Closed-walk bounds for the Γ-matrix Kitaev model on a 1/4-depleted simple cubic lattice, K = (3, 1, 3, 1)

Spins 3/2, each with five anticommuting Hermitian matrices Γ that square to 1, sit on an infinite simple cubic lattice with 1/4 of its sites removed. Its 3D cell has six sites (A1, A2, B1 to B4), and B1(0,0,−1) is B1 shifted by (0,0,−1) cells. Each cell's 13 bonds form four symmetry classes:
class 1, K₁ = 3: A1–B1, A1–B1(0,0,−1), A1–B2, A1–B2(0,1,0), A2–B3, A2–B3(0,1,0), A2–B4, A2–B4(0,0,−1) (making sheets)
class 2, K₂ = 1: B1–B4, B2–B3 (making dimers)
class 3, K₃ = 3: B1–B3(−1,1,0), B2–B4(−1,0,−1) (making dimers)
class 4, K₄ = 1: A1–A2 (making dimers)
A site uses a different Γ for each of its bonds in H = Σ K ΓᵢΓⱼ. Bound the ground-state energy per site, e, without assuming a flux sector.

Bounds are rounded outwards (lower ones down, upper ones up). Gaps come from the printed bounds.

Kitaev's mapping turns H into free Majorana fermions with conserved bond signs uᵢⱼ = −uⱼᵢ = ±1. For the best signs, e = −⟨|ε|⟩/2, averaged over the eigenvalues ε of Mᵢⱼ = iKuᵢⱼ. Row sums show |ε| ≤ 13. The moments μₙ = ⟨εⁿ⟩ count closed walks, and odd loops cancel against their reverses. Let w₁, w₂, w₃, w₄, w₅ be the mean product of iu around these loops, from −1 (π flux) to 1:
w₁: A1–A2–B4–B1, four squares a cell
w₂: A1–B1–B3(−1,1,0)–A2(−1,0,0)–B4(−1,0,−1)–B2, four hexagons a cell
w₃: A1–B1–B4–A2–B3–B2, four hexagons a cell
w₄: A1–A2–B4–A2(0,0,1)–A1(0,0,1)–B1, two hexagons a cell
w₅: A1–B1–B4–A2–B4(0,0,−1)–B1(0,0,−1), two hexagons a cell
With ΣK² = 37 at A1 and 28 at B1,
  μ₂ = 31
  μ₄ = 1687 + 48w₁
  μ₆ = 108163 + 7920w₁ + 5832w₂ + 648w₃ + 324w₄ + 324w₅
  μ₈ = 7518199 + 959328w₁ + 1026432w₂ + 128736w₃ + 72144w₄ + 64368w₅ + 244944v
where −1 ≤ v ≤ 1 averages the 46 further loops a cell that 8 steps can trace.

Cauchy–Schwarz gives e ≥ −√μ₂/2 ≥ −2.7839. An even polynomial that touches t = |ε| from above at 4 and 8 uses more:
  180224 + 19200t² − 192t⁴ + t⁶ − 110592t = (t − 4)²(t − 8)²(176 + 24t + t²) ≥ 0.
Averaging gives 110592⟨|ε|⟩ ≤ 559683 − 1296w₁ + 5832w₂ + 648w₃ + 324w₄ + 324w₅, which is at most 568107, at w₁ = −1, w₂ = 1, w₃ = 1, w₄ = 1 and w₅ = 1. So e ≥ −21041/8192 > −2.5685.

For a trial sector, take u = 1 along each bond as listed, but −1 on A1–B1, A1–B2, A2–B3(0,1,0) and A2–B4(0,0,−1), repeated in every cell. Then w₁ = −1, w₂ = 1, w₃ = 1, w₄ = 1 and w₅ = 1, and this sector has μ₄ = 1639 and μ₆ = 107371. Hölder's inequality gives e ≤ −√(μ₂³/μ₄)/2 ≤ −2.1316, and polynomials under |ε| of degree 8, 12 and 32 give −2.3406, −2.4072 and −2.4722. An uncertified band sum is −2.4824.

Any even polynomial above |ε| on [0, 13] bounds e from below once every loop is given its worst flux. A linear program picks one of each degree, and Sturm's theorem checks it. The last two columns describe the uncertified optimum, and like the gap they use the loop relations.
degree | loop types | e ≥ | with loop relations | relative gap to −2.4722 | touches at t | w₁, w₂, w₃, w₄
2 | 0 | −2.7839 | −2.7839 | 13% | 5.6 | –
4 | 1 | −2.6895 | −2.6895 | 8.8% | 5.1, 13.0 | −1
6 | 5 | −2.5654 | −2.5654 | 3.8% | 3.7, 8.4 | −1, 1, 1, 1
8 | 11 | −2.5603 | −2.5492 | 3.1% | 3.4, 8.0, 13.0 | −1, 1, 1, 1
10 | 50 | −2.5558 | −2.5139 | 1.7% | 2.6, 6.5, 9.3 | −1, 0.84, 1, 1
12 | 233 | −2.5558 | −2.5101 | 1.5% | 2.6, 6.4, 9.0, 13.0 | −1, 0.65, 1, 1
The 7444 loop relations at degree 12 are among the linear inequalities that follow when two loops' signs fix that of a third.

The best lower bound is the table's entry for degree 12 with loop relations, from a separate polynomial that isn't printed. So −2.5101 ≤ e ≤ −2.4722. At degree 12 with the loop relations, w₂ ≤ −0.48 would force e ≥ −2.4719, so over 26% of those hexagons have zero flux. The 0.0379 between the bounds is too wide for this energy argument to fix the sign of w₁, w₂ or w₃. Only w₁, w₂ and w₃ were tested in this way.